Two strictly correlated electrons in an exponential dot

In the continuous plane, two electrons have a density ρ ∝ exp(−2r). Pairs at distance d repel with w = 1/d − 1/√(d² + 16). V is the least mean repulsion of any plan, a joint distribution of the two positions with density ρ.

Bounds on the repulsion are rounded outwards (lower ones down, upper ones up). Gaps come from the printed numbers.

The distance is at most r₁ + r₂, with equality on opposite sides of the centre. Its mean is therefore at most ∫rρ = 2, and as w is falling and convex, V ≥ w(∫rρ) ≥ 0.276. Convexity also makes it best to match small radii with large ones, since swapping partners brings two distances closer together whenever one pair has both larger radii. With N(r) the mean number within r, the optimal plan has N(r₁) = t and N(r₂) = 2 − t, for t uniform in (0, 1). The two radii meet at r = 0.839.

To bound its energy, cut t into K equal slices. Since w is convex, a pair's mean repulsion in a slice is at least w at its mean distance (Jensen), and at most the chord of w there, drawn across all distances that the positions' ranges allow (w at the least, if they are unbounded). For K = 5, with the chords from unrounded radii:
t | inner radius | outer radius | mean distance | repulsion ≥ | ≤
0 to 0.2 | 0 to 0.266 | 1.94 to ∞ | 0.169 + 2.55 | 0.161 | 0.290
0.2 to 0.4 | 0.266 to 0.412 | 1.50 to 1.94 | 0.341 + 1.70 | 0.267 | 0.279
0.4 to 0.6 | 0.412 to 0.549 | 1.22 to 1.50 | 0.481 + 1.35 | 0.318 | 0.326
0.6 to 0.8 | 0.549 to 0.688 | 1.01 to 1.22 | 0.6178 + 1.111 | 0.348 | 0.355
0.8 to 1 | 0.688 to 0.839 | 0.839 to 1.01 | 0.7624 + 0.9229 | 0.362 | 0.369

Averaging over the slices, with the last upper bound standing for V in gap/V:
K | V ≥ | V ≤ | gap/V | time
1 | 0.276 | 0.947 | 228% | <0.01 s
2 | 0.286 | 0.448 | 55% | 0.01 s
5 | 0.2912 | 0.3238 | 11% | <0.01 s
20 | 0.2940 | 0.2973 | 1.1% | 0.02 s
100 | 0.294324 | 0.294609 | 0.097% | 0.09 s
500 | 0.2943547 | 0.2943834 | 0.0097% | 0.4 s

The dual certificate is the Kantorovich potential u, with u′(r) = w′(r + f), where f is the partner's radius, and u(∞) = 0. Then u(r₁) + u(r₂) − w(d) is greatest on the plan, where it equals 0.746, so V = ∫ρu − 0.746. Uncertified values:
r | N(r) | f | w(r + f) | u(r) | u(f)
0.052 | 0.010 | 3.71 | 0.084 | 0.744 | 0.085
0.12 | 0.049 | 2.80 | 0.141 | 0.739 | 0.147
0.22 | 0.145 | 2.14 | 0.208 | 0.727 | 0.227
0.34 | 0.298 | 1.691 | 0.269 | 0.704 | 0.311
0.45 | 0.455 | 1.41 | 0.311 | 0.677 | 0.379
0.55 | 0.602 | 1.217 | 0.337 | 0.649 | 0.434
0.65 | 0.746 | 1.063 | 0.354 | 0.618 | 0.482
0.76 | 0.898 | 0.924 | 0.363 | 0.582 | 0.527
0.88 | 1.050 | 0.800 | 0.365 | 0.542 | 0.569
1.1 | 1.291 | 0.624 | 0.350 | 0.470 | 0.626
1.5 | 1.602 | 0.411 | 0.298 | 0.356 | 0.687
2.1 | 1.844 | 0.229 | 0.213 | 0.234 | 0.725